Bose–Bose mixture on the ABAB chain at filling 1/4 + 1/4

Each site of the infinite ABAB chain (sites of two types alternate) holds any number of bosons a and b, with n = n_a + n_b. An A site (1/2 of all) has 2 neighbours, and a B site has 2 neighbours.
H = −Σ_⟨ij⟩ K_ij + Σ u_i, with K_ij = a_i†a_j + ½b_i†b_j + h.c. and u = n_a(n_a − 1) + n_b(n_b − 1) + 3n_a n_b, to which B sites add (3/2)n.
Bound e, the lowest energy per site at mean density ⟨n_a⟩ = 1/4 and ⟨n_b⟩ = 1/4.

Bounds and percentage ranges are rounded outwards (lower ends down, upper ends up). Gaps and other percentages come from the printed numbers.

Anderson's bound writes H as a sum of overlapping cluster Hamiltonians h, each at least its lowest level. A chemical potential handles the density: replacing u by v = u + 0.5n_a − 0.4n_b shifts e by 0.025. Each h conserves N = Σ n, so small N can be diagonalized (levels at or near the minimum are rounded down, to certified floors). For the tail of large N, h is bounded by a sum of one-site floors, since K_ij ≤ κ_i + κ_j with κ = n_a + ½n_b, and minimizing over the composition gives u ≥ n² − n before the shift on B. Of the coefficients of n_a and n_b, the lower is used for n.
A bond, from A to B, has h = −K₁₂ + ½v₁ + ½v₂. On |0, ab⟩, |b, a⟩, |a, b⟩, |ab, 0⟩ it is [3.05, −1/2, −1, 0; −1/2, 0.8, 0, −1; −1, 0, 0.8, −1/2; 0, −1, −1/2, 1.55]. For N = 0…3 the lowest levels, with their (N_a, N_b), are 0, −0.4501 (0, 1), −0.395 (2, 0), 0.134 (3, 0). For whole n the floor is 0.5n² − 1.25n ≥ n − 2.5 on A and 0.5n² − 0.5n ≥ n − 1 on B, so h ≥ N − 3.5, which is at least 0.5 from N = 4 on. So e ≥ −0.025 − 0.4501 ≥ −0.476.

For the star of bonds around a B site, let h be u + 0.91n_a + 0.08n_b at the centre, plus the mean of u + 0.91n_a + 0.08n_b − 2K over its 2 neighbours. For N = 0…3 the lowest levels, with their (N_a, N_b), are 0, −0.287 (1, 0), −0.288 (0, 2), 0.092 (3, 0). For whole n the floor is n² − 0.59n ≥ 0.46n − 0.05 on the centre and 0.5n² − 1.045n ≥ 0.46n − 1.01 on each of 2 tips, so h ≥ 0.46N − 2.07, which is at least −0.23 from N = 4 on. The stars add up to H with u replaced by u + 0.91n_a + 0.08n_b, so e ≥ −0.2475 + 1/2 × (−0.288) ≥ −0.392.

Trial states bound e from above. The best Gutzwiller product of one-site states that was found without phase separation has probabilities P(0), P(1), … ≈ 0.359, 0.573, 0.066, 0.002, <0.001, … with |⟨a⟩| = 0.51 and |⟨b⟩| = 0.54 on A, and 0.729, 0.253, 0.017, 0.001, <0.001, … with |⟨a⟩| = 0.42 and |⟨b⟩| = 0.32 on B. From its unrounded amplitudes, on-site energy 0.325 and hopping −0.6006 give e ≤ −0.275. Products of clusters of 2 sites, holding 1/2 of the bonds, give −0.294. Matrix-product states of bond dimension 2, 4, 8 and 12 give −0.327, −0.347, −0.349 and −0.354. Separating the species, each at density 1/2, in a matrix-product state, gives 1/2 × (−0.554) + 1/2 × (−0.160), or e ≤ −0.357.

In the table, a cluster's bonds first have equal weights within a class, each with its share of its ends. Then each u, n_a, n_b and bond gets its own weight. The chemical potential is optimized for every entry. Sectors up to the listed N are certified one by one, on symmetric states, which hold the lowest level by Perron–Frobenius. Gaps from the reweighted bounds to −0.357 are relative to T = 0.600, the size of the hopping energy in the phase-separated state.
clusters | sites | N ≤ | states in the largest sector | e ≥ (equal) | e ≥ (reweighted) | gap | seconds
bonds | 2 | 18 | 100 | −0.472 | −0.472 | 19% | 1
stars | 3, 3 | 7 | 78 | −0.409 | −0.391 | 5.7% | 0.6
4 consecutive sites | 4 | 8 | 1225 | −0.395 | −0.387 | 5.0% | 2
5 consecutive sites | 5, 5 | 10 | 7956 | −0.384 | −0.371 | 2.3% | 10

Once averaged over the lattice's symmetries, a state has the same ⟨n⟩, ⟨u⟩ and ⟨K⟩ throughout each class, and reweighting exploits that. The optimum of the equally weighted 5 consecutive sites has these uncertified averages (leaving out a cluster whose bonds' best weights are nearly 0, where any missing share lies):
part | averages | its best share of the class's u or K
α: 2 A sites of degree 1 | ⟨n⟩ = 0.81, ⟨u⟩ = 0.11 | 0.27
β: 2 B sites of degree 2 | ⟨n⟩ = 0.32, ⟨u⟩ = 0.52 | 0.99
γ: 1 A site of degree 2 | ⟨n⟩ = 0.73, ⟨u⟩ = 0.11 | 0.72
2 bonds α–β | ⟨K⟩ = 0.84 | 0.37
2 bonds β–γ | ⟨K⟩ = 0.77 | 0.62
After reweighting, ⟨u⟩ = 0.08 on A sites, ⟨u⟩ = 0.41 on B sites and ⟨K⟩ = 0.62 on bonds. Leaving the weights of n, of u or of the bonds unoptimized gives −0.375, −0.375 or −0.378. With all weights free, also making equivalent sites agree on every P(n) up to n = 4 adds nothing visible. Thus −0.371 ≤ e ≤ −0.357, and the Gutzwiller bound is too high by 13% to 16% of T.

With the hopping scaled by s, using reweighted 4 consecutive sites:
s | e ≥ | Gutzwiller e ≤
1/4 | −0.028 | 0.001
1/2 | −0.112 | −0.027
3/4 | −0.238 | −0.134
5/4 | −0.550 | −0.431
3/2 | −0.720 | −0.596
2 | −1.073 | −0.941
As e is concave in s, the true hopping energy at s = 1 is at least (−1.073 + 0.357)/1 = −0.716 and at most (−0.357 + 0.112)/0.5 = −0.49.